Building the Kantorovich potential of three electrons on 6 sites of a diamond lattice

A finite lattice model has three electrons, at most one per site. With coordinates in units of 1/√3, the sites are A (2,0,0), B (0,2,0), C (1,1,1), D (2,2,2), E (1,3,3), F (0,2,4). The softened Coulomb pair energy 180/(r + 2) is rounded to w = 60, 50, 46, 42, 40, 37 at squared distances r² = 1, 8/3, 11/3, 16/3, 19/3, 8. The mean occupations are ρ = A 0.4, B 0.9, C 0.6, D 0.4, E 0.4, F 0.3. A plan is a mixture of configurations (lists of occupied sites) with these means, and V is the least mean repulsion of any plan. No quantum state with these occupations has less.

The pair energies are
   B  C  D  E  F
A 50 60 50 40 37
B    60 50 46 42
C       60 50 46
D          60 50
E             60

Given any potential u on the sites, call a configuration's repulsion minus its sum of u its net energy. If c is the lowest of the 20 net energies, averaging gives V ≥ c + Σ u_i ρ_i. Start from the Hartree potential Σ_{j≠i} w_ij ρ_j, rounded: u = A 128, B 107, C 136, D 140, E 129, F 124. The lowest is ADF, with c = 137 − 128 − 140 − 124 = −255, so V ≥ −255 + 373.9 = 118.9.

If every lowest configuration has at most k electrons in a set S, but ρ(S) > k, raising u on S by δ gains δ(ρ(S) − k), until a fuller configuration ties. Each step scans many sets for an S with a large gain. It lists the configurations that are lowest, then one that ties with them soonest and its present net energy.
1. S = B has ρ = 0.9 but gets none from ADF. ABF has 1 there, at 129 − 128 − 107 − 124 = −230, so δ = 25. Now u = (128, 132, 136, 140, 129, 124), c = −255, V ≥ 141.4.
2. S = C has ρ = 0.6 but gets none from ABF, ADF. ACF has 1 there, at 143 − 128 − 136 − 124 = −245, so δ = 10. Now u = (128, 132, 146, 140, 129, 124), c = −255, V ≥ 147.4.
3. S = ABCD has ρ = 2.3 but gets 2 from ABF, ACF, ADF. ABD has 3 there, at 150 − 128 − 132 − 140 = −250, so δ = 5. Now u = (133, 137, 151, 145, 129, 124), c = −265, V ≥ 148.9.
4. S = BCE has ρ = 1.9 but gets at most 1 from ABD, ABF, ACF, ADF. BCF has 2 there, at 148 − 137 − 151 − 124 = −264, so δ = 1. Now u = (133, 138, 152, 145, 130, 124), c = −266, V ≥ 149.8.
5. S = E has ρ = 0.4 but gets none from ABD, ABF, ACF, BCF. ABE has 1 there, at 136 − 133 − 138 − 130 = −265, so δ = 1. Now u = (133, 138, 152, 145, 131, 124), c = −266, V ≥ 150.2.
6. S = BCDE has ρ = 2.3 but gets at most 2 from ABD, ABE, ABF, ACE, ACF, BCF. BCD has 3 there, at 170 − 138 − 152 − 145 = −265, so δ = 1. Now u = (133, 139, 153, 146, 132, 124), c = −268, V ≥ 150.5.
7. S = DEF has ρ = 1.1 but gets 1 from ABD, ABE, ACE, BCD, BCE, BCF. BDF has 2 there, at 142 − 139 − 146 − 124 = −267, so δ = 1. Now u = (133, 139, 153, 147, 133, 125), c = −269, V ≥ 150.6.

The lowest configurations can now be mixed into ρ, and such a plan attains the bound:
probability | configuration | repulsion | sum of u
0.3 | ABE | 50 + 40 + 46 = 136 | 405
0.3 | BCD | 60 + 50 + 60 = 170 | 439
0.2 | BCF | 60 + 42 + 46 = 148 | 417
0.1 | ACE | 60 + 40 + 50 = 150 | 419
0.1 | BDF | 50 + 42 + 50 = 142 | 411
Hence V = 0.3·136 + 0.3·170 + 0.2·148 + 0.1·150 + 0.1·142 = 150.6, which is 36.42 below the mean field, Σ_{i<j} w_ij ρ_i ρ_j = 187.02. Relative to that 36.42, the gap was 87% initially, 8.8% after step 2, 2.2% after step 4 and 0.27% after step 6.